Is there a gap in a four-state chain with the moves 02 ↔ 20, 12 ↔ 21 and 23 ↔ 32?

Each site of an infinite chain has the states |0⟩, |1⟩, |2⟩, |3⟩, and H = Σhᵢ, where hᵢ acts on 2 consecutive sites as P₁ + P₂ + P₃ + 2P₄, with orthogonal projectors on
P₁: 3|02⟩ − 2|20⟩
P₂: 3|12⟩ − |21⟩
P₃: 3|23⟩ − 2|32⟩
P₄: the span of |03⟩, |33⟩
Bound Δ, the infimum of the positive spectrum over all finite defects and domain walls between zero-energy states.

All bounds are rounded outwards (lower ones down, upper ones up). The percentage width comes from the printed bounds, as does the factor after “at least”, which is rounded down.

The moves conserve the counts N(1), N(2) and N(3). Up to period 3, the repeating patterns on which no term acts are 0, 1, 2, 01, 13, 001, 011, 013 and 113.

Upper bounds. H maps a finite defect in such patterns only to other shapes and positions of it, and any positive level among these is at least Δ (z is the Bloch phase per step, tried at ±1). A search of hundreds of defects for low levels gave these examples:
- …111 2 111… only hops, in steps of 1. On it 10H = 10 − 3z − 3z⁻¹. At z = 1 this is 2/5.
- …000 2 000… only hops, in steps of 1. On it 13H = 13 − 6z − 6z⁻¹. At z = 1 this is 1/13.
- …1313 2 000… reaches more than 1000 shapes. Keeping 3, 10, 40, 200, 1000 of them, always adding the narrowest neighbour (widths up to 2, 6, 21, 101, 501), and minimizing ⟨H²⟩/⟨H⟩, which ignores zero modes, gives Δ ≤ 0.448, 0.0834, 0.0384, 0.03547, 0.035247.

On 3 sites, h₁+h₂ splits the strings on which it acts into connected classes. Those with the lowest nonzero levels are:
002 020 200 (and 2 more with this spectrum): [[9,−6,0], [−6,13,−6], [0,−6,4]]/13, eigenvalues 0, 7/13, 19/13
012 021 201: [[117,−39,0], [−39,103,−60], [0,−60,40]]/130, characteristic polynomial x(130x² − 260x + 121), eigenvalues 0, 0.737, 1.26
102 120 210: [[90,−60,0], [−60,157,−39], [0,−39,13]]/130, characteristic polynomial x(65x² − 130x + 47), eigenvalues 0, (65 − 3√130)/65, (65 + 3√130)/65
112 121 211 (and 1 more with this spectrum): [[9,−3,0], [−3,10,−3], [0,−3,1]]/10, eigenvalues 0, 7/10, 13/10
123 132 213: [[207,−60,−39], [−60,40,0], [−39,0,13]]/130, characteristic polynomial x(130x² − 260x + 49), eigenvalues 0, 0.211, 1.79
230 302 320: [[9,0,−6], [0,9,−6], [−6,−6,8]]/13, eigenvalues 0, 9/13, 17/13
231 312 321: [[90,0,−60], [0,117,−39], [−60,−39,53]]/130, characteristic polynomial x(65x² − 130x + 63), eigenvalues 0, (65 − √130)/65, (65 + √130)/65
233 323 332: [[35,−6,0], [−6,13,−6], [0,−6,30]]/13, characteristic polynomial 169x³ − 1014x² + 1823x − 870, eigenvalues 0.753, 2.41, 2.84

Lower bounds. Let εₘ be the least nonzero level of m consecutive terms with open ends. Terms more than 1 apart commute, so their products are ≥ 0, and ‖h‖ ≤ 2. Squaring the block and adding its translates, as Knabe did, then gives Δ ≥ (mεₘ − 2)/(m − 1), which no length below makes positive. More flexibly, a semidefinite program makes Σᵢⱼhᵢhⱼ/(m − |i − j|) − γΣhᵢ/m + Y⊗1 − 1⊗Y ≥ 0 on the block, where Y acts on the excited states of m − 1 terms, within each class of strings that they connect. Over all translates Y cancels and only distant products are missing, so H² ≥ γH and Δ ≥ γ.
m | largest matrix | εₘ ≥ | in the class of | unknowns in Y | γ | seconds
2 | 3 | 0.2106 | 123 | 5 | none | 0.03
3 | 6 | 0.1305 | 1223 | 52 | 0.0316 | 0.3
4 | 10 | 0.0955 | 12223 | 407 | 0.035236 | 1
5 | 20 | 0.0776 | 122223 | 2924 | 0.035236 | 8

What mattered at m = 4. Each version of that inequality is limited by a worst block state (uncertified), whose products at distance 0, 1, … add up to about the best γ, in units of its energy. With Y = 0 it has 10, 32, 40, 18% of its energy on successive terms, whereas Y forces equal shares.
version | % of its energy in the leading parts of h | products by distance | γ
Y = 0 | P₃: 51, P₂: 49 | 1.000, −1.210, 0.008, 0.0004 | none
no products beyond distance 1 | P₃: 64, P₂: 36 | 1.0000, −0.9963 | 0.00370
full | P₂: 50, P₃: 50 | 1.0000, −0.9648, ≈0, ≈0 | 0.035236

So 0.035236 ≤ Δ ≤ 0.035247, a width of 0.031% of the upper bound. The level ε₅ exceeds Δ by a factor of at least 2.2.